Anticommuting sets for the cluster model in a field on an open chain of four sites

Each site has a spin ½ with Pauli matrices X, Y, Z, and a string is a product of these. Enclose the lowest eigenvalue E₀ of
  (a) H = −3X₁Z₂ − 2Z₁X₂Z₃ − 2Z₂X₃Z₄ − 3Z₃X₄ − Y₁ − Y₂ − Y₃ − Y₄
  (b) H = −2X₁Z₂ − 2Z₁X₂Z₃ − 2Z₂X₃Z₄ − Z₃X₄ − 2Y₁ − 2Y₂ − 2Y₃ − 2Y₄

Bounds are rounded outwards (lower ones down, upper ones up). Percentages come from the rounded numbers as printed.

(a) Giving each term its own lowest eigenvalue, E₀ ≥ −14. These terms anticommute:
  X₁Z₂ with Y₁, Y₂
  Z₁X₂Z₃ with Y₁, Y₂, Y₃
  Z₂X₃Z₄ with Y₂, Y₃, Y₄
  Z₃X₄ with Y₃, Y₄
A sum Σ aP of mutually anticommuting strings squares to Σ a², so it is at least −√(Σ a²). Splitting the terms into such groups,
  −Y₁ − 3X₁Z₂ ≥ −√(1 + 9) = −√10
  −Y₂ − 2Z₁X₂Z₃ ≥ −√(1 + 4) = −√5
  −Y₃ − 3Z₃X₄ ≥ −√(1 + 9) = −√10
  −2Z₂X₃Z₄ − Y₄ ≥ −√(4 + 1) = −√5
and E₀ ≥ −2√5 − 2√10 ≥ −10.7967.

Putting a = ⟨P⟩ gives Σ⟨P⟩² ≤ 1 on any such set. These inequalities can be added with weights, even where the sets overlap. The weighted sets
  5 × {X₁Z₂, Y₁}
  1 × {X₁Z₂, Y₂}
  4 × {Z₁X₂Z₃, Y₂}
  5 × {Z₃X₄, Y₃}
  1 × {Z₃X₄, Y₄}
  4 × {Z₂X₃Z₄, Y₄}
add up to 6⟨X₁Z₂⟩² + 4⟨Z₁X₂Z₃⟩² + 4⟨Z₂X₃Z₄⟩² + 6⟨Z₃X₄⟩² + 5⟨Y₁⟩² + 5⟨Y₂⟩² + 5⟨Y₃⟩² + 5⟨Y₄⟩² ≤ 20. By Cauchy–Schwarz, with each squared coupling divided by its coefficient in that sum,
  ⟨H⟩² ≤ 20·(9/6 + 4/4 + 4/4 + 9/6 + 1/5 + 1/5 + 1/5 + 1/5) = 116,
so E₀ ≥ −2√29 ≥ −10.7704.

For an upper bound, start from the state with X₁Z₂ = Z₁X₂Z₃ = Z₃X₄ = Z₂X₃Z₄ = 1. With c = cos θ and s = sin θ, U = exp(iθG/2) has U†PU = cP + i·sPG if P anticommutes with G. Apply U in turn for
  G = Z₁Z₂, c₁ = 40/41, s₁ = −9/41
  G = Z₃Z₄, c₂ = 40/41, s₂ = −9/41
Only products of the fixed strings have nonzero means in the starting state, so ⟨X₁Z₂⟩ = ⟨Z₁X₂Z₃⟩ = c₁ = 40/41, ⟨Z₂X₃Z₄⟩ = ⟨Z₃X₄⟩ = c₂ = 40/41, ⟨Y₁⟩ = −s₁ = 9/41, ⟨Y₂⟩ = ⟨Y₃⟩ = 0, ⟨Y₄⟩ = −s₂ = 9/41. This gives ⟨H⟩ = −3·(40/41) − 2·(40/41) − 2·(40/41) − 3·(40/41) − 9/41 − 9/41 = −418/41 ≤ −10.1951.

Hence −10.7704 ≤ E₀ ≤ −10.1951, a gap of 5.6% of the trial energy's depth below the spectrum's mean (at 0). Numerically (uncertified) E₀ ≈ −10.3555, so the lower bound has 72% of the slack. In the numerical ground state the sets have Σ⟨P⟩² ≈ 0.98, 0.96, 0.93, 0.96, 0.98, 0.95. Equality in the bound would need, among other things, ⟨Y₂⟩ ≈ 0.37, ⟨Y₃⟩ ≈ 0.37 and ⟨Y₁⟩ ≈ 0.37, where that state has 0.16, 0.16 and 0.21.

(b) Term by term, E₀ ≥ −15. Grouping the terms,
  −2Y₁ − 2X₁Z₂ ≥ −√(4 + 4) = −2√2
  −2Y₂ − 2Z₁X₂Z₃ ≥ −√(4 + 4) = −2√2
  −2Y₃ − Z₃X₄ ≥ −√(4 + 1) = −√5
  −2Z₂X₃Z₄ − 2Y₄ ≥ −√(4 + 4) = −2√2
and E₀ ≥ −6√2 − √5 ≥ −10.7214.

The weighted sets
  7 × {X₁Z₂, Y₁}
  1 × {X₁Z₂, Y₂}
  6 × {Z₁X₂Z₃, Y₂}
  2 × {Z₁X₂Z₃, Y₃}
  4 × {Z₃X₄, Y₃}
  1 × {Z₂X₃Z₄, Y₃}
  7 × {Z₂X₃Z₄, Y₄}
add up to 8⟨X₁Z₂⟩² + 8⟨Z₁X₂Z₃⟩² + 8⟨Z₂X₃Z₄⟩² + 4⟨Z₃X₄⟩² + 7⟨Y₁⟩² + 7⟨Y₂⟩² + 7⟨Y₃⟩² + 7⟨Y₄⟩² ≤ 28. By Cauchy–Schwarz,
  ⟨H⟩² ≤ 28·(4/8 + 4/8 + 4/8 + 1/4 + 4/7 + 4/7 + 4/7 + 4/7) = 113,
so E₀ ≥ −√113 ≥ −10.6302.

For an upper bound, start from the state with Y₁ = Y₂ = Y₃ = Y₄ = 1. Apply U in turn for
  G = Z₁Z₂, c₁ = 15/17, s₁ = 8/17
  G = Z₁X₂X₃, c₂ = 12/13, s₂ = −5/13
  G = Z₂X₃X₄, c₃ = 12/13, s₃ = −5/13
  G = Z₃Z₄, c₄ = 40/41, s₄ = 9/41
Then ⟨X₁Z₂⟩ = s₁ = 8/17, ⟨Z₁X₂Z₃⟩ = −s₂ = 5/13, ⟨Z₂X₃Z₄⟩ = −s₃c₄ = 200/533, ⟨Z₃X₄⟩ = c₃s₄ = 108/533, ⟨Y₁⟩ = c₁c₂ = 180/221, ⟨Y₂⟩ = c₁c₂c₃ = 2160/2873, ⟨Y₃⟩ = c₂c₃c₄ = 5760/6929, ⟨Y₄⟩ = c₃c₄ = 480/533. This gives ⟨H⟩ = −2·(8/17) − 2·(5/13) − 2·(200/533) − 108/533 − 2·(180/221) − 2·(2160/2873) − 2·(5760/6929) − 2·(480/533) ≤ −9.2598.

Hence −10.6302 ≤ E₀ ≤ −9.2598, a gap of 15% of the trial energy's depth below the spectrum's mean (at 0). Numerically E₀ ≈ −9.5322, so the lower bound has 80% of the slack. In the ground state the sets have Σ⟨P⟩² ≈ 0.91, 0.83, 0.73, 0.78, 0.71, 0.74, 0.90. Equality in the bound would need, among other things, ⟨Z₂X₃Z₄⟩ ≈ 0.66, ⟨Z₁X₂Z₃⟩ ≈ 0.66 and ⟨Z₃X₄⟩ ≈ 0.66, where that state has 0.47, 0.51 and 0.43.